Raising a lower bound for paired electrons, a few operators at a time: 8 electrons in 6 orbitals of the molecule CH₃ClO₂ (SMILES OOCCl) with its C–Cl bond stretched to 3.80 Å

The molecule CH₃ClO₂ (SMILES OOCCl, with its heavy atoms numbered from the left), with its C–Cl bond stretched from 1.81 to 3.80 Å. Bond lengths in Å: O2–C 1.37; C–H7 1.09. We keep 8 electrons in 6 localized RHF/6-31G* orbitals, and freeze the other 34. Filled in the mean field: 1 = σ(C–H7), 2 = p′′(Cl), 3 = p(Cl), 4 = p′(Cl). Empty: 5 = π*(O2–C), 6 = σ*(C–H7).

We keep only the states in which every orbital is empty or holds a pair (seniority zero), so that each orbital is a pseudospin. Let b_p remove the pair from orbital p, and n_p = b_p†b_p. Operators on different orbitals commute, b_p b_p = 0 and b_p b_p† = 1 − n_p. Then H = Σ ε_p n_p + Σ_(p<q) [V_pq n_p n_q + K_pq (b_p†b_q + b_q†b_p)], where ε is the energy of a pair, V the repulsion of two pairs and K the exchange integral. It is defined by these rounded values, in millihartree, and any others are zero.
ε1 = −4206, ε2 = −4898, ε3 = −5022, ε4 = −5022, ε5 = −3476, ε6 = −2403
V12 = 686, V13 = 520, V14 = 520, V15 = 1699, V16 = 2273, V23 = 1590, V24 = 1591, V25 = 766, V26 = 663, V34 = 1758, V35 = 707, V36 = 509, V45 = 707, V46 = 508, V56 = 1614
K12 = 5, K15 = 35, K16 = 157, K23 = 24, K24 = 24, K25 = 71, K26 = 4, K34 = 28, K35 = 3, K45 = 3, K56 = 23

E₀ is the lowest energy of this H for 4 pairs. Leaving out states can only raise the energy, so a lower bound for this H is not one for the whole active space. ⟨H⟩ is linear in the moments, the expectation values of normal-ordered products. As H is real, we can take the state to be real, so that a product and its adjoint have the same moment. Minimizing ⟨H⟩ over all values of the moments that meet a chosen set of necessary conditions is a semidefinite program, and gives a lower bound (the moment or sum-of-squares hierarchy, or bootstrap).

The conditions that we impose are:
- Products of occupations have the moments of some probability distribution over determinants with 4 pairs. Any other moment has the box bounds ±0.5.
- The square O†O has ⟨O†O⟩ ≥ 0 for every real combination O of the operators in a chosen basis, so that their moment matrix ⟨A†B⟩ is positive semidefinite. The basis can hold products of b, b† and n on up to two orbitals. The matrix has a block for each change in the number of pairs: b (with nb), b† (with nb†), b†b (with 1, n and nn), bb and b†b†. A moment enters the program when it first appears in H or in a condition, so a larger basis can bring new unknowns. So we test a candidate on the known part of its matrix, leaving out the operators whose products with it are new moments.

This H is small enough to diagonalize, so we do that first. To make a trial state, we take the main kets of the exact lowest state, and optimize and round their amplitudes. This trial state, which we don't normalize, gives an upper bound. Its kets list the orbitals that hold a pair.
ψ = 200|1 2 3 4⟩ − 21|1 3 4 5⟩ − 18|2 3 4 6⟩ − 5|2 3 4 5⟩ + 2|3 4 5 6⟩
Its energy is U ≈ −12505.236, and its correlation energy, counted from its first ket, is 22. The orbitals hold 1.98, 1.98, 2.00, 2.00, 0.02 and 0.02 electrons. By the gap we mean U minus the lower bound, and by a gain or loss a rise or fall of the lower bound. We also use E₀ to judge our progress and decide when to stop.

We start with an empty basis. The bound is then −12860.

At each step we look for single operators or small groups that would rule out the current minimizer, and shortlist them, mainly by cheap estimates that use ψ. We try each candidate by solving again, and keep the one that raises the bound most per operator. Those that we show or work through are picked afterwards: the winner, and a sample that favours large gains and violations. Choices are made before rounding, and ties or very near ties are broken arbitrarily. Gains, losses and computed bounds follow from the rounded gaps, so a very small gain or loss shows as zero. Moments, matrix entries, weights and other diagnostics are each rounded from unrounded values, so they can disagree in the last digits, or show as zero when small. Numbers are computed in floating point unless they are called proved. Proved bounds are rounded outwards, and the windows between them come from the printed numbers, as do percentages. By the minimizer we mean the optimal moments, taken near their analytic centre if they aren't unique.

The dual solution is a certificate: it writes ⟨H⟩ as the bound plus nonnegative terms, such as weighted squares. A term's slack is its value in ψ, so the slacks add up to the gap and show where the bound, or ψ, falls short. In a tight certificate, an operator's square can therefore have a large weight only if the operator nearly annihilates ψ. A certificate's split into squares isn't unique, so squares that we quote in different places can come from different splits.

Step 1. The gap is 355. We try 12 candidates, and show 10.
Terms with most slack, taking at most one from each block: 314(0.5 + ⟨b1†b6⟩) has 129; 142(0.5 + ⟨b2†b5⟩) has 56.
(a) The minimizer has ⟨b3†b4⟩ = −0.5 (0.00 in ψ; coefficient 56 in ⟨H⟩, counting every term with this moment), ⟨n3⟩ = 1 and ⟨n3n4⟩ = 1. For O = b3† + n3b4†,
⟨O†O⟩ = [1 − ⟨n3⟩] + [⟨n3⟩ − ⟨n3n4⟩] + 2⟨b3†b4⟩ = 0.00 + 0.00 − 1.00 = −1.00, against 0 in ψ.
Adding b3† and n3b4† would constrain ⟨b3†b4⟩, whose box-bound term has slack 28. They gain 28.
(b) The minimizer has ⟨b1†b6⟩ = −0.5 (−0.09 in ψ; coefficient 314 in ⟨H⟩), ⟨n1⟩ = 1, ⟨n6⟩ = 0 and ⟨n1n6⟩ = 0. For O = b1†b6 + 0.4 n1,
⟨O†O⟩ = [⟨n6⟩ − ⟨n1n6⟩] + 0.16⟨n1⟩ + 0.8⟨b1†b6⟩ = 0.00 + 0.16 − 0.40 = −0.24, against 0.10 in ψ.
Adding n1 and b1†b6 would constrain ⟨b1†b6⟩, whose box-bound term has slack 129. They gain 143.
(c) For O = b1† + 0.4 n1b6†,
⟨O†O⟩ = [1 − ⟨n1⟩] + 0.16[⟨n1⟩ − ⟨n1n6⟩] + 0.8⟨b1†b6⟩ = 0.00 + 0.16 − 0.40 = −0.24, against 0.10 in ψ.
Adding b1† and n1b6† would constrain ⟨b1†b6⟩, whose box-bound term has slack 129. They gain 137.
Gains from other candidates: b6†b1 and n6 → 143; b1, b5 and b6 → 199; b1 and b6 → 143; b1† and b6† → 136; b2†, b3† and b4† → 76; b6† and n6b1† → 143; n1b6† and n6b1† → 143.
We keep n1 and b1†b6. To see why b1†b6 and n1 go together, note that b1†b6|2 3 4 6⟩ = n1|1 2 3 4⟩. These kets have amplitudes −18 and 200 in ψ, so they cancel in b1†b6 + 0.09 n1. Its square averages to less than 0.000001 in ψ, against 0.0080 for b1†b6 alone. The new certificate has n1 in the square of b1†b6 + 0.09 n1, with weight 1771, and its cross terms with n1 supply all of the coefficient 314 of ⟨b1†b6⟩ in ⟨H⟩.

Step 2. The gap is 211.7. We try 12 candidates, and show 10.
Terms with most slack: 142(0.5 + ⟨b2†b5⟩) has 56; 70(0.5 + ⟨b1†b5⟩) has 33.
(a) The minimizer has ⟨b5†b6⟩ = −0.5 (0.00 in ψ; coefficient 46 in ⟨H⟩), ⟨b2†b6⟩ = −0.5 (0.00 in ψ; coefficient 8 in ⟨H⟩), ⟨b2†b5⟩ = −0.5 (−0.10 in ψ; coefficient 142 in ⟨H⟩), ⟨n2⟩ = 1, ⟨n5⟩ = 0 and ⟨n6⟩ = 0.01. For O = b5 + b6 + 0.6 b2,
⟨O†O⟩ = ⟨n5⟩ + ⟨n6⟩ + 0.36⟨n2⟩ + 2⟨b5†b6⟩ + 1.2⟨b2†b5⟩ + 1.2⟨b2†b6⟩ = 0.00 + 0.01 + 0.36 − 1.00 − 0.60 − 0.60 = −1.83, against 0.26 in ψ.
Adding b2, b5 and b6 would constrain ⟨b2†b5⟩, ⟨b5†b6⟩ and ⟨b2†b6⟩, whose box-bound terms have slack 56 + 23 + 4 = 83. They gain 89.8.
(b) The minimizer has ⟨b2†b3⟩ = −0.5 (0.00 in ψ; coefficient 48 in ⟨H⟩), ⟨b2†b4⟩ = −0.5 (0.00 in ψ; coefficient 48 in ⟨H⟩), ⟨b3†b4⟩ = −0.5 (0.00 in ψ; coefficient 56 in ⟨H⟩), ⟨n3⟩ = 1 and ⟨n4⟩ = 1. For O = b2† + b3† + b4†,
⟨O†O⟩ = [1 − ⟨n2⟩] + [1 − ⟨n3⟩] + [1 − ⟨n4⟩] + 2⟨b2†b3⟩ + 2⟨b2†b4⟩ + 2⟨b3†b4⟩ = 0.00 + 0.00 + 0.00 − 1.00 − 1.00 − 1.00 = −3.00, against 0.01 in ψ.
Adding b2†, b3† and b4† would constrain ⟨b3†b4⟩, ⟨b2†b3⟩ and ⟨b2†b4⟩, whose box-bound terms have slack 28 + 24 + 24 = 76. They gain 76.0.
(c) The minimizer has ⟨b1†b5⟩ = −0.5 (−0.02 in ψ; coefficient 70 in ⟨H⟩), ⟨n1⟩ = 0.99 and ⟨n1n5⟩ = 0. For O = b1†b5 + 0.4 n1,
⟨O†O⟩ = [⟨n5⟩ − ⟨n1n5⟩] + 0.16⟨n1⟩ + 0.8⟨b1†b5⟩ = 0.00 + 0.16 − 0.40 = −0.24, against 0.14 in ψ.
Adding b1†b5 would bring in the new moment ⟨n1b5†b6⟩, and constrain ⟨b1†b5⟩ and ⟨b5†b6⟩, whose box-bound terms have slack 33 + 23 = 56. It gains 33.2.
Gains from other candidates: n2 and b2†b5 → 63.1; b5†b2 and n5 → 63.1; b2† and b5† → 63.1; b2† and n2b5† → 63.1; b3† and n3b4† → 28.0; b5† and n5b2† → 63.1; n2b5† and n5b2† → 63.1.
We keep b1†b5. Note that b1†b5|2 3 4 5⟩ = n1|1 2 3 4⟩. These kets have amplitudes −5 and 200 in ψ, so they cancel in b1†b5 + 0.025 n1. Its square averages to 0.00010 in ψ, against 0.00071 for b1†b5 alone. The new certificate has b1†b5 in the square of b1†b5 + 0.06 n1 + 0.04 b1†b6, with weight 606, and its cross terms with b1†b5 supply all of the coefficient 70 of ⟨b1†b5⟩ in ⟨H⟩.

Step 3. The gap is 178.5. We try 14 candidates, and show 11.
(a) The minimizer has ⟨b2†b5⟩ = −0.5 (−0.10 in ψ; coefficient 142 in ⟨H⟩), ⟨n2⟩ = 1.00, ⟨n5⟩ = 0.00 and ⟨n2n5⟩ = 0. For O = b2†b5 + 0.4 n2,
⟨O†O⟩ = [⟨n5⟩ − ⟨n2n5⟩] + 0.16⟨n2⟩ + 0.8⟨b2†b5⟩ = 0.00 + 0.16 − 0.40 = −0.24, against 0.086 in ψ.
Adding n2 and b2†b5 would bring in 5 new moments, and constrain ⟨b2†b5⟩, whose box-bound term has slack 56. They gain 58.4, though neither helps alone.
(b) For O = n5b2† + 0.4 n2b5†,
⟨O†O⟩ = [⟨n5⟩ − ⟨n2n5⟩] + 0.16[⟨n2⟩ − ⟨n2n5⟩] + 0.8⟨b2†b5⟩ = 0.00 + 0.16 − 0.40 = −0.24, against 0.086 in ψ.
Adding n2b5† and n5b2† would constrain ⟨b2†b5⟩, whose box-bound term has slack 56. They gain 58.4.
Gains from other candidates: b1†b2 → 4.9; b5†b2 and n5 → 58.4; b5†b6 and n1n5 → 23.0; b6†b5 and n1n6 → 23.0; b2 and b5 → 58.4; b2†, b3† and b4† → 76.0; b2† and b5† → 58.4; b2† and n2b5† → 58.4; b5† and n5b2† → 58.4.
We keep n2 and b2†b5. The new certificate has n2 in the square of b2†b5 + 0.23 n2 − 0.12 n1, with weight 311, and its cross terms with n2 supply all of the coefficient 142 of ⟨b2†b5⟩ in ⟨H⟩.

Step 4. The gap is 120.1. We try 17 candidates, and show 11.
(a) The minimizer has ⟨n1b5†b6⟩ = −0.5 (0.00 in ψ; coefficient 0 in ⟨H⟩), ⟨n1n5⟩ = 0 and ⟨n1n6⟩ = 0. For O = n1b5 + n1b6,
⟨O†O⟩ = ⟨n1n5⟩ + ⟨n1n6⟩ + 2⟨n1b5†b6⟩ = 0.00 + 0.00 − 1.00 = −1.00, against 0.01 in ψ.
Adding n1b5 and n1b6 would constrain ⟨n1b5†b6⟩, whose box-bound term has slack 23. They gain 23.0.
(b) The minimizer has ⟨b2†b3⟩ = −0.5 (0.00 in ψ; coefficient 48 in ⟨H⟩), ⟨b2†b4⟩ = −0.5 (0.00 in ψ; coefficient 48 in ⟨H⟩), ⟨b3†b4⟩ = −0.5 (0.00 in ψ; coefficient 56 in ⟨H⟩), ⟨n2⟩ = 0.99, ⟨n3⟩ = 1 and ⟨n4⟩ = 1. For O = b2† + b3† + b4†,
⟨O†O⟩ = [1 − ⟨n2⟩] + [1 − ⟨n3⟩] + [1 − ⟨n4⟩] + 2⟨b2†b3⟩ + 2⟨b2†b4⟩ + 2⟨b3†b4⟩ = 0.01 + 0.00 + 0.00 − 1.00 − 1.00 − 1.00 = −2.99, against 0.01 in ψ.
Adding b2†, b3† and b4† would constrain ⟨b3†b4⟩, ⟨b2†b3⟩ and ⟨b2†b4⟩, whose box-bound terms have slack 28 + 24 + 24 = 76. They gain 75.9.
(c) The minimizer has ⟨n1⟩ = 0.99, ⟨n5⟩ = 0.01 and ⟨n5n6⟩ = 0.01. For O = b6†b5 + 0.4 n1,
⟨O†O⟩ = [⟨n5⟩ − ⟨n5n6⟩] + 0.16⟨n1⟩ + 0.8⟨n1b5†b6⟩ = 0.00 + 0.16 − 0.40 = −0.24, against 0.17 in ψ.
Adding b6†b5 would bring in the new moments ⟨n5b1†b6⟩, ⟨n2b5†b6⟩ and ⟨n5b2†b6⟩, and constrain ⟨n1b5†b6⟩, whose box-bound term has slack 23. It gains 23.0.
Gains from other candidates: b1†b2 → 5.0; b2†b1 → 5.0; b2†b3 → 18.3; b2†b6 → 3.1; b5†b6 → 23.0; b6†b5 and n1n6 → 23.0; b4† and n4b3† → 28.0; b1b5 and b1b6 → 23.0.
We keep b2†, b3† and b4†.

In tables, O combines the new operators, and perhaps some already in the basis, so that its square has a negative average at the minimizer.

Step 5. The gap is 44.2. We try 22 candidates, and show 9.
Slack in each block or other part of the certificate, leaving out any that rounds to zero: box bounds 38.0, determinants 3.5, b†b 2.7.
The off-diagonal moments that lower the minimizer's energy most, relative to ψ, are ⟨b5†b6⟩ = −0.49 (0.00 in ψ; coefficient 46 in ⟨H⟩), ⟨b1†b5⟩ = −0.11 (−0.02 in ψ; coefficient 70 in ⟨H⟩), ⟨b1†b6⟩ = −0.107 (−0.089 in ψ; coefficient 314 in ⟨H⟩) and ⟨b1†b2⟩ = −0.5 (0.00 in ψ; coefficient 10 in ⟨H⟩).
add | O | ⟨O†O⟩ | in ψ | gain
b5†b6 | b5†b6 + 0.4 n1 | −0.24 | 0.17 | 23.0
b6†b5 | b6†b5 + 0.4 n1 | −0.24 | 0.17 | 23.0
b5, n1b6 | b5 + n1b6 | −1.0 | 0.01 | 23.0
n1b5, n1b6 | n1b5 + n1b6 | −1.0 | 0.01 | 23.0
b1† | b1† + b2† | −1.0 | 0.02 | 4.9
b1†, n1b2†, n2b1† | n1b2† + 0.7 b1† + 0.7 n2b1† | −1.4 | 0.03 | 5.0
n2b1† | b2† + n2b1† | −1.0 | 0.02 | 5.0
n3b5† | b3† + 0.4 n3b5† | −0.24 | 0.16 | 3.0
n4b5† | b4† + 0.4 n4b5† | −0.24 | 0.16 | 3.0
We keep b5†b6. The new certificate has b5†b6 in the square of b5†b6 + 0.92 b1†b5 + 0.1 n1, with weight 230.

Step 6. The gap is 21.16. We try 21 candidates, and show 9.
(a) The minimizer has ⟨b1†b2⟩ = −0.5 (0.00 in ψ; coefficient 10 in ⟨H⟩), ⟨n1⟩ = 0.99, ⟨n2⟩ = 0.99 and ⟨n1n2⟩ = 0.99. For O = b2†b1 + 0.8 n2 − 0.6 n1,
⟨O†O⟩ = [⟨n1⟩ − ⟨n1n2⟩] + 0.64⟨n2⟩ + 0.36⟨n1⟩ + 1.6⟨b1†b2⟩ − 0.96⟨n1n2⟩ = 0.00 + 0.63 + 0.36 − 0.80 − 0.95 = −0.76, against 0.064 in ψ.
Adding b2†b1 would constrain ⟨b1†b2⟩, whose box-bound term has slack 5.0. It gains 10.28.
(b) For O = b1† + b2†,
⟨O†O⟩ = [1 − ⟨n1⟩] + [1 − ⟨n2⟩] + 2⟨b1†b2⟩ = 0.01 + 0.01 − 1.00 = −0.98, against 0.02 in ψ.
Adding b1† would bring in the new moments ⟨b1†b3⟩ and ⟨b1†b4⟩, and constrain ⟨b1†b2⟩, whose box-bound term has slack 5.0. It gains 4.89.
(c) For O = b2† + n2b1†,
⟨O†O⟩ = [1 − ⟨n2⟩] + [⟨n2⟩ − ⟨n1n2⟩] + 2⟨b1†b2⟩ = 0.01 + 0.00 − 1.00 = −0.99, against 0.02 in ψ.
Adding n2b1† would bring in the new moments ⟨n2b1†b3⟩ and ⟨n2b1†b4⟩, and constrain ⟨b1†b2⟩, whose box-bound term has slack 5.0. It gains 5.00.
Gains from other candidates: b1†b2 → 5.00; b2†b6 → 3.14; b1†, b6† and n2b1† → 12.42; b1†, n1b2† and n2b1† → 5.00; b1†, n2b1† and n2b6† → 12.47; b1†b5† and b2†b5† → 5.12.
We keep b2†b1.

Step 7. The gap is 10.88. We try 28 candidates, and show 7.
Slack by part: box bounds 10.0, determinants 0.3, b†b 0.6.
(a) The minimizer has ⟨b3†b5⟩ = −0.5 (0.00 in ψ; coefficient 6 in ⟨H⟩), ⟨n3⟩ = 1.00 and ⟨n5⟩ = 0.01. For O = b3† + 0.4 b5†,
⟨O†O⟩ = [1 − ⟨n3⟩] + 0.16[1 − ⟨n5⟩] + 0.8⟨b3†b5⟩ = 0.00 + 0.16 − 0.40 = −0.24, against 0.16 in ψ.
Adding b5† would constrain ⟨b3†b5⟩ and ⟨b4†b5⟩, whose box-bound terms have slack 3.0 + 3.0 = 6.0. It gains 6.02.
(b) The minimizer has ⟨b4†b5⟩ = −0.5 (0.00 in ψ; coefficient 6 in ⟨H⟩), ⟨n4⟩ = 1.00 and ⟨n4n5⟩ = 0.01. For O = n5b4† + 0.4 n4b5†,
⟨O†O⟩ = [⟨n5⟩ − ⟨n4n5⟩] + 0.16[⟨n4⟩ − ⟨n4n5⟩] + 0.8⟨b4†b5⟩ = 0.00 + 0.16 − 0.40 = −0.24, against 0.16 in ψ.
Adding n4b5† and n5b4† would bring in 4 new moments, and constrain ⟨b4†b5⟩, whose box-bound term has slack 3.0. They gain 2.95, and separately they gain 2.95 and 0.00.
(c) The minimizer has ⟨b2†b6⟩ = −0.5 (0.00 in ψ; coefficient 8 in ⟨H⟩), ⟨n2⟩ = 0.99, ⟨n6⟩ = 0.01 and ⟨n2n6⟩ = 0.01. For O = b2†b6 + 0.4 n2,
⟨O†O⟩ = [⟨n6⟩ − ⟨n2n6⟩] + 0.16⟨n2⟩ + 0.8⟨b2†b6⟩ = 0.00 + 0.16 − 0.40 = −0.24, against 0.16 in ψ.
Adding b2†b6 would bring in 4 new moments, and constrain ⟨b2†b6⟩, whose box-bound term has slack 4.0. It gains 3.77.
Gains from other candidates: b6†b2 and n6 → 3.36; b3, b4 and b5 → 5.04; b6† → 3.10; n2b6† → 3.10.
We keep b5†.

Step 8. The gap is 4.86. We try 28 candidates, and show 7.
Slack by part: box bounds 4.00, determinants 0.24, b†b 0.62.
Off the diagonal, the energy is lowered most by ⟨b2†b6⟩ = −0.5 (0.00 in ψ; coefficient 8 in ⟨H⟩), ⟨b1†b5⟩ = −0.040 (−0.025 in ψ; coefficient 70 in ⟨H⟩) and ⟨b1†b6⟩ = −0.0911 (−0.0893 in ψ; coefficient 314 in ⟨H⟩).
add | O | ⟨O†O⟩ | in ψ | gain
1, b6†b2 | n2 − 0.5 b6†b2 − 1.1 | −0.28 | 0.27 | 3.88
b2†b6 | b2†b6 + 0.4 n2 | −0.24 | 0.16 | 3.76
b6†b2, n6 | n6 + 0.4 b6†b2 | −0.23 | 0.16 | 3.37
b2, b6 | b6 + 0.4 b2 | −0.23 | 0.17 | 3.26
b6† | b2† + 0.4 b6† | −0.23 | 0.17 | 3.72
b6†, n6b2† | n6b2† + 0.4 b6† | −0.24 | 0.16 | 3.72
n2b6† | b2† + 0.4 n2b6† | −0.23 | 0.17 | 3.72
We keep b2†b6.

If a square averages to −v at the minimizer, forcing it up to zero should raise the bound by about kv²/2, where k is its stiffness. A new operator often gains more than that, since it allows other squares too. One extra solve gives the stiffness of every square: 1/k = gᵀ(∇²Φ)⁻¹g, where g is the gradient of that average with respect to the independent moments, and Φ = −μ Σ log det is the interior-point solver's barrier, summed over the blocks and scalar inequalities, at the central path's point with μ = gap/200. These estimates can be a poor guide, so we leave them out at steps where box bounds account for much of the gap, and out of a step's table, or its set of worked examples, if that has an estimate far above the gap.

Step 9. The gap is 1.095. We try 29 candidates, and show 12.
(a) The minimizer has ⟨n2b5†b6⟩ = −0.0004 (0.0022 in ψ; coefficient 0 in ⟨H⟩) and ⟨n5b1†b2⟩ = 0.0046 (0.0026 in ψ; coefficient 0 in ⟨H⟩). For A = n2n5, B = b2†b1 and C = b5†b6,
⟨A†A⟩ = ⟨n2n5⟩ = 0
⟨A†B⟩ = ⟨n5b1†b2⟩ = 0.0046, ⟨B†B⟩ = ⟨n1⟩ − ⟨n1n2⟩ = 0.010
⟨A†C⟩ = ⟨n2b5†b6⟩ = −0.0004, ⟨B†C⟩ = ⟨b1†b5†b2b6⟩ = 0.0083, ⟨C†C⟩ = ⟨n6⟩ − ⟨n5n6⟩ = 0.007
So O = A − 0.7B + 0.6C has ⟨O†O⟩ = −0.0065, against 0.00003 in ψ.
Adding n2n5 would bring in the new moments ⟨n2n5b1†b6⟩ and ⟨n5b2†b6⟩, and give the enlarged matrix the lowest eigenvalue −0.0034, whose eigenvector's square has stiffness 26000, which suggests a gain of 0.15. It gains 0.918.
(b) The minimizer has ⟨n2b1†b5⟩ = −0.044 (−0.025 in ψ; coefficient 0 in ⟨H⟩). For A = n2b1†, B = n1b6† and C = b5†,
⟨A†A⟩ = ⟨n2⟩ − ⟨n1n2⟩ = 0.0067
⟨A†B⟩ = ⟨n2b1†b6⟩ = −0.089, ⟨B†B⟩ = ⟨n1⟩ − ⟨n1n6⟩ = 0.99
⟨A†C⟩ = ⟨n2b1†b5⟩ = −0.044, ⟨B†C⟩ = ⟨n1b5†b6⟩ = 0.00, ⟨C†C⟩ = 1 − ⟨n5⟩ = 0.99
So O = A + 0.1B + 0.04C has ⟨O†O⟩ = −0.0031, against 0.00044 in ψ.
Adding n2b1† and n1b6† would bring in 4 new moments, and give eigenvalue −0.0095 and stiffness 13000, so we expect 0.59. They gain 0.705, and separately they gain 0.044 and 0.000.
(c) The minimizer has ⟨n5b1†b2⟩ = 0.0046 (0.0026 in ψ; coefficient 0 in ⟨H⟩), ⟨n2n5⟩ = 0 (0.0006 in ψ) and ⟨n1n5⟩ = 0.010. For O = b2b5 − 0.4 b1b5,
⟨O†O⟩ = ⟨n2n5⟩ + 0.16⟨n1n5⟩ − 0.8⟨n5b1†b2⟩ = 0.0000 + 0.0016 − 0.0037 = −0.0021, against 0.00028 in ψ.
Adding b1b5 and b2b5 would give eigenvalue −0.0017 and stiffness 350000, so we expect 0.51. They gain 0.517.
Gains from other candidates: the constant → 0.593; the constant and n6 → 1.059; the constant and n2n6 → 0.704; b1†b2 → 0.502; b6†b1 → 0.295; n4n5 → 0.130; b1† → 0.032; n2b1† and n2b6† → 0.750; n1b5† → 0.160.
We keep n2n5. The new certificate has n2n5 in the square of n2n5 − 0.32 b2†b1 + 0.04 b5†b6 + …, with weight 818.

Step 10. The gap is 0.177. We try 25 candidates.
Terms with most slack: the square of b1†b5 + 0.96 b2†b5 + 0.4 b1†b6 + 0.31 n2n5 + … with weight 273 has 0.105; 51⟨n2n3n4n5⟩ has 0.032.
As a check, we then solve for each operator not yet in block b†b, with these gains: the constant → 0.083; b1†b2 → 0.154; b1†b3 → 0.000; b1†b4 → 0.000; b2†b3 → 0.000; b2†b4 → 0.000; b3†b1 → 0.000; b3†b2 → 0.000; n3 → 0.000; b3†b4 → 0.000; b3†b5 → 0.000; b3†b6 → 0.000; b4†b1 → 0.000; b4†b2 → 0.000; b4†b3 → 0.000; n4 → 0.000; b4†b5 → 0.000; b4†b6 → 0.000; b5†b1 → 0.050; b5†b2 → 0.052; b5†b3 → 0.000; b5†b4 → 0.000; n5 → 0.055; b6†b1 → 0.008; b6†b2 → 0.000; b6†b3 → 0.000; b6†b4 → 0.000; b6†b5 → 0.000; n6 → 0.071; n1n2 → 0.075; n1n3 → 0.000; n1n4 → 0.000; n1n5 → 0.043; n1n6 → 0.005; n2n3 → 0.000; n2n4 → 0.000; n2n6 → 0.055; n3n4 → 0.000; n3n5 → 0.040; n3n6 → 0.000; n4n5 → 0.040; n4n6 → 0.000; n5n6 → 0.074.
The best of these is also the best of our candidates. We keep b1†b2.

With 14 operators added, the bound is −12505.259 and the gap is 0.023. We stop here, because little is left to gain in this way.

Gains from completing one block: b†b → 0.012; b → 0.012; b† → 0.012; bb → 0.003; b†b† → 0.012.
Putting every allowed operator into the basis would leave a gap of 0.011.

To see which of the first 9 choices still matter, we take each out of the final basis in turn:
operators | gain when added | loss if removed now
n1, b1†b6 | 143 | 143.2
b1†b5 | 33.2 | 34.2
n2, b2†b5 | 58.4 | 6.41
b2†, b3†, b4† | 75.9 | 82.0
b5†b6 | 23.0 | 24.68
b2†b1 | 10.28 | 5.49
b5† | 6.02 | 6.08
b2†b6 | 3.76 | 4.07
n2n5 | 0.918 | 0.570

A cheaper search takes the candidate with the highest score per operator at each step, without trying the others. Let −v be the lowest eigenvalue that the candidate's block would have at the minimizer, and s the average in ψ of that eigenvector's square. From the same start, each score picks up to 13 operators, and stops sooner if it finds no candidate that fits. These are its picks, and the gap after each:
By the violation v: b2†, b3† and b4† → 278.8; b1† → 273.8; b5† → 170.2; b6† → 24.94; n5b6† and n6b5† → 6.92; n6b1† → 0.675; n5b1† → 0.529; b6†b1, b6†b5 and n6 → 0.065.
By the relative violation v/(v + s): b3† and b4† → 327; b2† → 278.8; n2b1† → 273.8; n2b5† → 210.2; n4b5† → 207.2; b5† → 204.2; n5b1† → 170.2; n2b6† → 166.7; n5b6† → 148.7; n6b5† → 143.2; b2†b1 and b2†b6 → 0.587.
By their product v²/(v + s): b2†, b3† and b4† → 278.8; n2b1† → 273.8; b5† → 204.2; n5b6† and n6b5† → 181.2; b1†b2† and b2†b5† → 147.2; b1† and b6† → 6.92; n6b1† → 0.658; b2†b6† → 0.529.
The search above left 0.177 after 13 operators.

For a proof in whole numbers, we take the conditions that we chose, and leave out operators or split blocks wherever that loses little. We then search for whole numbers near their sum-of-squares certificate for 20⟨H⟩, by lattice reduction and simulated annealing. Each Gram matrix Z below is given by its lower triangle. It is positive semidefinite, since in Gaussian elimination every pivot is positive, and so Σ Z_AB ⟨A†B⟩ ≥ 0.

b1†b6: 25297
n2n5: 0 12928
b1†b5: −54 3195 10267
b5†b6: 0 737 −4874 10131
b2†b1: 0 −4144 3190 −8624 8386
b2†b6: 0 0 418 0 671 6389
b2†b5: 8624 1755 4144 −1404 706 514 4832
n1: 2469 −39 −6 −54 55 0 839 243
b1†b2: 0 389 839 −418 235 12 334 0 80
n2: 671 330 706 −223 100 80 540 63 58 72
Pivots: 25297, 12928, 9477, 7392, 84, 1030, 103, 1.6, 5.7, 0.01

b3†: 1281
b4†: 560 1161
b2†: 480 480 338
b5†: 60 60 41 5
Pivots: 1281, 916, 78, 0.01

Subtract the averages of all these from 20⟨H⟩. For example, these coefficients of 20⟨H⟩ split as follows:
⟨b1†b2⟩: 200 = 200 (b†b)
⟨b1†b5⟩: 1400 = 1400 (b†b)
⟨b1†b6⟩: 6280 = 6280 (b†b)
⟨b2†b3⟩: 960 = 960 (b†)
⟨b2†b4⟩: 960 = 960 (b†)
⟨b2†b5⟩: 2840 = 2758 (b†b) + 82 (b†)
⟨b2†b6⟩: 160 = 160 (b†b)
⟨b3†b4⟩: 1120 = 1120 (b†)
⟨b3†b5⟩: 120 = 120 (b†)
⟨b5†b6⟩: 920 = 920 (b†b)
The part of the remainder that has only occupations is −2785 − 92749⟨n1⟩ − 97774⟨n2⟩ − 99159⟨n3⟩ − 99279⟨n4⟩ − 84614⟨n5⟩ − 89877⟨n6⟩ + 22060⟨n1n2⟩ + 10400⟨n1n3⟩ + 10400⟨n1n4⟩ + 44247⟨n1n5⟩ + 70757⟨n1n6⟩ + 31800⟨n2n3⟩ + 31820⟨n2n4⟩ + 6564⟨n2n5⟩ + 19649⟨n2n6⟩ + 35160⟨n3n4⟩ + 14140⟨n3n5⟩ + 10180⟨n3n6⟩ + 14140⟨n4n5⟩ + 10160⟨n4n6⟩ + 42411⟨n5n6⟩ + 78⟨n1n2n5⟩.
Its lowest values on determinants are −250106 on n1n2n3n4, −250105 on n2n3n4n6, −250099 on n1n3n4n5, −249987 on n2n3n4n5, −249585 on n2n4n5n6 and −249523 on n3n4n5n6.
Every other moment cancels.
So E₀ ≥ −250106/20. The computed bound was −12505.259, so this shorter proof gives up 0.041.

With the trial state, we have proved −12505.300 ≤ E₀ ≤ −12505.235, a window of 0.065, or 0.30% of ψ's correlation energy. Our earlier diagonalization gave E₀ ≈ −12505.247, so the lower bound is off by 0.053 and the upper by 0.012.